Seven quantum particles joined as a network of 10 bonds: bounds from springs

Seven distinguishable particles of mass 1 move in the three-dimensional continuum at zero total momentum. They are bonded along 12, 16, 23, 25, 27, 34, 35, 45, 56, 67, and H = Σpᵢ²/2mᵢ + Σ_bonds v(r), with ħ = 1. Bound the ground-state energy E for v = −1/r and v = r⁴.

Bounds are rounded outwards (lower ones down, upper ones up), and the constants in their formulas in the safe direction. Percentages come from the printed numbers.

If the kinetic energy is at least Σap², with each p conjugate to its bond, then E is at least the sum of the lowest levels e(a) of ap² + v. The naive split divides each particle's 1/2m equally among its bonds. Any springs kr²/2 on the bonds give a split that wastes nothing: if their ground state has ⟨r²⟩ = (3/2)D on a bond, then a = kD²/2 and p = Σₗ⟨rₗ·r⟩pₗ/⟨r²⟩ (optimized Hall–Post). In the tables D, a and e are rounded down in turn, and sums count each bond of a row. For k = 1 the normal modes' z = ω² solve (z − 2)(z − 3)(z⁴ − 15z³ + 78z² − 160z + 98) = 0, and are 1.05, 2, 3, 3.43, 4.63, 5.88, so Σω = ΣD ≈ 10.60.
bonds | naive a | D | a
12, 27 | 1/4 + 1/8 = 3/8 | 1.10070 | 0.60577
16, 67 | 1/4 + 1/6 = 5/12 | 1.12537 | 0.63322
23 | 1/8 + 1/6 = 7/24 | 1.01835 | 0.51851
25 | 1/8 + 1/8 = 1/4 | 0.94526 | 0.44675
34 | 1/6 + 1/4 = 5/12 | 1.09885 | 0.60373
35 | 1/6 + 1/8 = 7/24 | 0.96389 | 0.46454
45 | 1/4 + 1/8 = 3/8 | 1.07357 | 0.57627
56 | 1/8 + 1/6 = 7/24 | 1.04890 | 0.55009

For v = −1/r, scaling gives e(a) = −0.25/a. The best springs obey k ∝ 1/D^(3/2), solved by iteration (0.05 s) and rounded.
bond | naive e | e at k = 1 | tuned k | D | a | e
12 (×2) | −0.6667 | −0.4127 | 0.63 | 1.3657 | 0.5875 | −0.4256
16 (×2) | −0.6000 | −0.3949 | 0.59 | 1.4319 | 0.6048 | −0.4134
23 | −0.8572 | −0.4822 | 0.89 | 1.0890 | 0.5277 | −0.4738
25 | −1.0000 | −0.5596 | 1 | 1.0056 | 0.5056 | −0.4945
34 | −0.6000 | −0.4141 | 0.71 | 1.2645 | 0.5676 | −0.4405
35 | −0.8572 | −0.5382 | 0.98 | 1.0197 | 0.5094 | −0.4908
45 | −0.6667 | −0.4339 | 0.74 | 1.2267 | 0.5567 | −0.4491
56 | −0.8572 | −0.4545 | 0.75 | 1.2206 | 0.5586 | −0.4476
Summing over bonds gives E ≥ −7.3717 (naive), −4.4977 (k = 1) and −4.4743 (tuned k). Parabolas α + 0.0847 kr²/2 that touch v lie above it, so envelope theory gives Σα + (3/2)Σω ≤ −5.9632 + 13.6587 × √0.0847, and E ≤ −1.9880. A Gaussian with variances sD has ⟨H⟩ ≤ 3.4147/s − 7.2015/√s, so E ≤ −3.7969 at s = 0.899. Write it as exp(−ρ²/4s). Any function of this hyperradius ρ sees at most −0.75883∇² − 29.259/ρ in 18 dimensions, the operator that reproduces those terms, so E ≤ −3.9037.
Thus −4.4743 ≤ E ≤ −3.9037. Relative to the best upper bound, the three splits fall short by 89%, 15% and 15%, and the envelope misses by 49%. Tuning the springs closes 4% of the gap left at k = 1.

For v = r⁴, scaling gives e(a) ≥ 3.79967 a^(2/3). The best springs obey k ∝ D, solved by iteration (0.06 s) and rounded.
bond | naive e | e at k = 1 | tuned k | D | a | e
12 (×2) | 1.975 | 2.72030 | 0.98 | 1.11455 | 0.60868 | 2.72901
16 (×2) | 2.119 | 2.80187 | 1 | 1.13129 | 0.63990 | 2.82154
23 | 1.671 | 2.45235 | 0.93 | 1.05810 | 0.52060 | 2.45894
25 | 1.507 | 2.22052 | 0.87 | 0.99014 | 0.42646 | 2.15277
34 | 2.119 | 2.71419 | 0.99 | 1.11585 | 0.61633 | 2.75182
35 | 1.671 | 2.27908 | 0.89 | 1.00538 | 0.44980 | 2.23061
45 | 1.975 | 2.63125 | 0.97 | 1.09570 | 0.58227 | 2.64948
56 | 1.671 | 2.55094 | 0.95 | 1.07605 | 0.54999 | 2.55063
Summing over bonds gives E ≥ 18.802 (naive), 25.89267 (k = 1) and 25.89535 (tuned k). Parabolas α + 3.59 kr²/2 that touch v lie below it, so envelope theory gives Σα + (3/2)Σω ≥ −7.377 + 15.565 × √3.59, and E ≥ 22.114. A Gaussian with variances sD has ⟨H⟩ ≤ 3.8915/s + 176.38 s², so E ≤ 26.222 at s = 0.223. Functions of its hyperradius see at most −0.86478∇² + 0.48995 ρ⁴ in 18 dimensions, so E ≤ 26.136.
Thus 25.89535 ≤ E ≤ 26.136. Relative to the best upper bound, the three splits fall short by 28%, 0.93% and 0.92%, and the envelope misses by 15%. Tuning the springs closes 1% of the gap left at k = 1.